The saturation field of the spin-1 XX J₁–J₂ chain with single-ion anisotropy and biquadratic exchange

Each site n ∈ ℤ has a spin Sₙ of length 1 (ħ = 1), and

H = H₀ − h Sᶻ_total, with H₀ = Σₙ [SˣₙSˣₙ₊₁ + SʸₙSʸₙ₊₁ + 0.5 [SˣₙSˣₙ₊₂ + SʸₙSʸₙ₊₂ + (Sᶻₙ)²] − 0.5 (Sₙ·Sₙ₊₁)²].

Bracket h_sat, the least h at which the polarized state is a ground state.

Bounds and percentage ranges are rounded outwards (lower ends down, upper ends up). Excesses come from the printed numbers.

The polarized state has ⟨H₀⟩ = 0.5 × 1 − 0.5 × 1 = 0 per site. A magnon (one spin lowered by a step) of momentum k costs h + T(k), with T(k) = −0.5 + 2 cos k + cos 2k.

With u = cos k, h + T = h + 2u² + 2u − 1.5. This is h + 2.5 at k = 0 and h − 1.5 at k = π. Over all k, the largest root in h occurs at cos k = −1/2. Below it a magnon lowers the energy, so h_sat ≥ h₁ = 2, where h + T = 2(u + 0.5)².

N magnons that change H₀ by E prove h_sat ≥ −E/N. A site named twice is lowered twice. On Bloch sums of the magnon pairs S₁S₁, S₁S₂, S₁S₄ and S₁S₅ with momentum 0, H₀ changes by [[−2, 3, 0, 0], [3, −0.5, 1, 0], [0, 1, −1, 2], [0, 0, 2, −1]], with lowest level at most −4.5090, so h_sat ≥ 2.2545, above h₁. Each row below limits the span from the first magnon to the last, in sites, which cramps the larger N.

N | greatest span | states | momentum | mean span | h_sat ≥ | above h₁?
2 | 48 | 49 | 0 | 0.8 | 2.2644 | yes
3 | 24 | 324 | 0.67π | 10.6 | 2.1706 | yes
4 | 12 | 430 | 0 | 7.1 | 2.2400 | yes
5 | 8 | 378 | 0.75π | 6.1 | 2.0819 | yes
6 | 6 | 216 | 0 | 5.3 | 2.0012 | yes

The two magnons favour S₁S₁ (51%), S₁S₂ (39%) and S₁S₄ (5.7%), with the rest spread over other configurations.

From above, H is the sum of the translates of

K = (1/2) (Sˣ₁Sˣ₂ + Sʸ₁Sʸ₂ + Sˣ₂Sˣ₃ + Sʸ₂Sʸ₃ + Sˣ₁Sˣ₃ + Sʸ₁Sʸ₃) + (1/6) [(Sᶻ₁)² + (Sᶻ₂)² + (Sᶻ₃)²] − (1/4) [(S₁·S₂)² + (S₂·S₃)²] − h[(1/3) (Sᶻ₁ + Sᶻ₂ + Sᶻ₃)],

whose polarized state lies below all its states with 1, 2, 3 and 4 magnons beyond h ≈ 2.000, 2.65502, 2.151 and 1.328 respectively (no larger number needs more than the highest of these), so h_sat ≤ 2.656. Longer runs of sites, and added terms that cancel between translates, give these upper bounds:

cluster | equal shares | best terms added | excess over 2.2644 | time
S₁S₂S₃ | 2.656 | 2.383 | 5.2% | 0.04 s
S₁…S₄ | 2.601 | 2.381 | 5.1% | 0.06 s
S₁…S₅ | 2.569 | 2.321 | 2.5% | 0.2 s

So 2.2644 ≤ h_sat ≤ 2.321, which exceeds h₁ by 13.2 to 16.1%. The lower bound comes from the row with N = 2 and greatest span 48, and the upper from the row S₁…S₅, by separate certificates that are not printed.

With coupling g on (Sₙ·Sₙ₊₁)², and 2, 3 and 4 magnons kept within spans of only 32, 16 and 10 sites, which can understate or hide their binding:

g | h₁ | reached at | from 2 to 4 magnons | best upper bound on S₁…S₅
−0.25 | 2 | cos k = −1/2 | not needed | 2.0001
−0.75 | 2 | cos k = −1/2 | 2.8270 (N = 2) | 2.8701
−1 | 2 | cos k = −1/2 | 3.4207 (N = 2) | 3.4527
−1.5 | 2 | cos k = −1/2 | 4.6368 (N = 2) | 4.6567
−2 | 2 | cos k = −1/2 | 5.8682 (N = 2) | 5.8822